Casimir bounds for a Heisenberg magnet on an infinite decorated chain of five sites per cell

Site i has spin sᵢ and spin vector Sᵢ (ħ = 1). H is the sum of h over all shifts of the site numbers by multiples of 5. Enclose the ground-state energy per cell, e₀, for
  (a) h = 2S₁·S₃ + 2S₁·S₄ + 2S₁·S₇ + 2S₂·S₃ + 3S₂·S₄ + 3S₃·S₅ − S₅·S₈, with spin 1/2 on sites 1, 3 and 5; 5/2 on sites 2 and 4
  (b) h = S₁·S₃ + 2S₁·S₄ + S₁·S₇ + S₂·S₃ + S₂·S₄ + 2S₃·S₅ + 2S₅·S₈, with spin 1 on sites 1 and 3; 2 on sites 2, 4 and 5
  (c) h = S₁·S₃ + S₁·S₄ + S₁·S₇ + 2S₂·S₃ + S₂·S₄ + S₃·S₅ + S₅·S₈, with spin 3/2 on sites 1 and 4; 1/2 on sites 2, 3 and 5

Bounds are rounded outwards (lower ones down, upper ones up). Percentages come from the rounded numbers as printed.

(a) Giving each term its own lowest eigenvalue, e₀ ≥ −163/4. Larger blocks can do better, and the addition of angular momenta solves some of them. Translates of a term count as the same term.

If the spins of two groups of sites add up to p ≥ q, the scalar product of their spin vectors is at least −q(p + 1). Allowing stars (a site with some of its neighbours), write h as the sum of the left sides in
  −S₅·S₈ ≥ −1/4
  (3/2)S₃·S₅ ≥ −(3/2)·(1/2)·(3/2) = −9/8
  (1/2)S₁·(S₃ + S₄ + S₇) ≥ −(1/2)·(1/2)·(13/2) = −13/8
  S₇·(S₁ + S₉) ≥ −(5/2)·4 = −10
  (1/2)S₇·(S₁ + S₈ + S₉) ≥ −(1/2)·(5/2)·(9/2) = −45/8
  (3/2)S₃·(S₁ + S₂ + S₅) ≥ −(3/2)·(1/2)·(9/2) = −27/8
  (3/2)S₄·(S₁ + S₂) ≥ −(3/2)·(5/2)·4 = −15
The shared terms add up: 3/2 + 3/2 = 3 for S₃·S₅; 1/2 + 3/2 = 2 for S₁·S₃, S₁·S₄, S₂·S₃; 1/2 + 1 + 1/2 = 2 for S₁·S₇; 1 + 1/2 + 3/2 = 3 for S₂·S₄. So e₀ ≥ −37. Allowing bipartite blocks (two groups with every bond between them) gains nothing.

For an upper bound, take the state, repeated every ten sites, with
  S₁ + S₂ + S₅ (spin 7/2) and S₃ + S₄ (spin 3) coupled to spin 1/2 up, with scalar product −27/2 and ⟨S₁ᶻ⟩ = ⟨S₅ᶻ⟩ = 3/14, ⟨S₂ᶻ⟩ = 15/14, ⟨S₃ᶻ⟩ = −1/6, ⟨S₄ᶻ⟩ = −5/6
  S₈ + S₉ (spin 3) and S₆ + S₇ + S₁₀ (spin 7/2) coupled to spin 1/2 down, with scalar product −27/2 and ⟨S₆ᶻ⟩ = ⟨S₁₀ᶻ⟩ = −3/14, ⟨S₇ᶻ⟩ = −15/14, ⟨S₈ᶻ⟩ = 1/6, ⟨S₉ᶻ⟩ = 5/6
In a group of sites at its largest spin p, Sᵢ acts as sᵢ/p times the group's spin, and an inner bond gives sᵢsⱼ. The moments follow from a rule: if spins p and q are coupled to total spin S with Sᶻ = S, the first has the mean z component [S(S+1) + p(p+1) − q(q+1)]/(2S + 2). A bond between separate factors of the state gives ⟨Sᵢᶻ⟩⟨Sⱼᶻ⟩. Two cells give e₀ ≤ [2·(−9/28) + 2·(−45/28) + 2·(3/14)·(−15/14) + 2·(−45/28) + 3·(−225/28) + 3·(−9/28) − (3/14)·(1/6) + 2·(−9/28) + 2·(−45/28) + 2·(−3/14)·(15/14) + 2·(−45/28) + 3·(−225/28) + 3·(−9/28) − (−3/14)·(−1/6)]/2 = −6397/196 ≤ −32.6377.

Hence −37 ≤ e₀ ≤ −32.6377, a gap of 13% of the trial energy's depth below the spectrum's mean (at 0).

(b) Term by term, e₀ ≥ −32.

Allowing stars, write h as the sum of the left sides in
  S₁·(S₄ + S₇) ≥ −1·5 = −5
  S₈·(S₅ + S₁₀) ≥ −5
  S₈·(S₅ + S₆ + S₇ + S₁₀) ≥ −1·8 = −8
  S₄·(S₁ + S₂) ≥ −2·4 = −8
Here 1 + 1 = 2 for S₁·S₄, S₅·S₈, S₃·S₅. So e₀ ≥ −26. Allowing bipartite blocks gains nothing.

For an upper bound, take the state, repeated every ten sites, with
  S₁ + S₂ (spin 3) and S₄ coupled to spin 1 up, with scalar product −8 and ⟨S₁ᶻ⟩ = 2/3, ⟨S₂ᶻ⟩ = 4/3, ⟨S₄ᶻ⟩ = −1
  S₁₃ and S₁₀ + S₁₅ (spin 4) coupled to spin 3 down, with scalar product −5 and ⟨S₁₀ᶻ⟩ = ⟨S₁₅ᶻ⟩ = −15/8, ⟨S₁₃ᶻ⟩ = 3/4
  S₉ and S₆ + S₇ (spin 3) coupled to spin 1 down, with scalar product −8 and ⟨S₆ᶻ⟩ = −2/3, ⟨S₇ᶻ⟩ = −4/3, ⟨S₉ᶻ⟩ = 1
  S₈ᶻ = 1
Two cells give e₀ ≤ [(2/3)·(3/4) + 2·(−8/3) + (2/3)·(−4/3) + (4/3)·(3/4) − 16/3 + 2·(−5/2) + 2·(−15/8) − 2/3 + 2·(−8/3) + (−2/3)·(4/3) − 4/3 − 16/3 + 2·(−15/8) + 2·(−5/2)]/2 = −185/9 ≤ −20.5555.

Hence −26 ≤ e₀ ≤ −20.5555, a gap of 26% of the trial energy's depth below the spectrum's mean (at 0).

(c) Term by term, e₀ ≥ −21/2.

Allowing stars, write h as the sum of the left sides in
  S₁·S₄ ≥ −(3/2)·(5/2) = −15/4
  S₇·(S₁ + S₈ + S₉) ≥ −(1/2)·(9/2) = −9/4
  S₈·(S₅ + S₆ + S₇ + S₁₀) ≥ −(1/2)·4 = −2
Here 1 + 1 = 2 for S₂·S₃. So e₀ ≥ −8. Allowing bipartite blocks gains nothing.

For an upper bound, take the state, repeated every ten sites, with
  S₁₃ + S₁₄ (spin 2) and S₁₀ + S₁₁ + S₁₂ (spin 5/2) coupled to spin 1/2 down, with scalar product −7 and ⟨S₁₀ᶻ⟩ = ⟨S₁₂ᶻ⟩ = −7/30, ⟨S₁₁ᶻ⟩ = −7/10, ⟨S₁₃ᶻ⟩ = 1/6, ⟨S₁₄ᶻ⟩ = 1/2
  S₈ + S₉ (spin 2) and S₅ + S₆ + S₇ (spin 5/2) coupled to spin 1/2 up, with scalar product −7 and ⟨S₅ᶻ⟩ = ⟨S₇ᶻ⟩ = 7/30, ⟨S₆ᶻ⟩ = 7/10, ⟨S₈ᶻ⟩ = −1/6, ⟨S₉ᶻ⟩ = −1/2
Two cells give e₀ ≤ [−21/20 − 63/20 + (−7/10)·(7/30) + 2·(−7/20) − 21/20 + (1/6)·(7/30) − 7/20 − 21/20 − 63/20 + (7/10)·(−7/30) + 2·(−7/20) − 21/20 + (−1/6)·(−7/30) − 7/20]/2 = −2891/450 ≤ −6.4244.

Hence −8 ≤ e₀ ≤ −6.4244, a gap of 25% of the trial energy's depth below the spectrum's mean (at 0).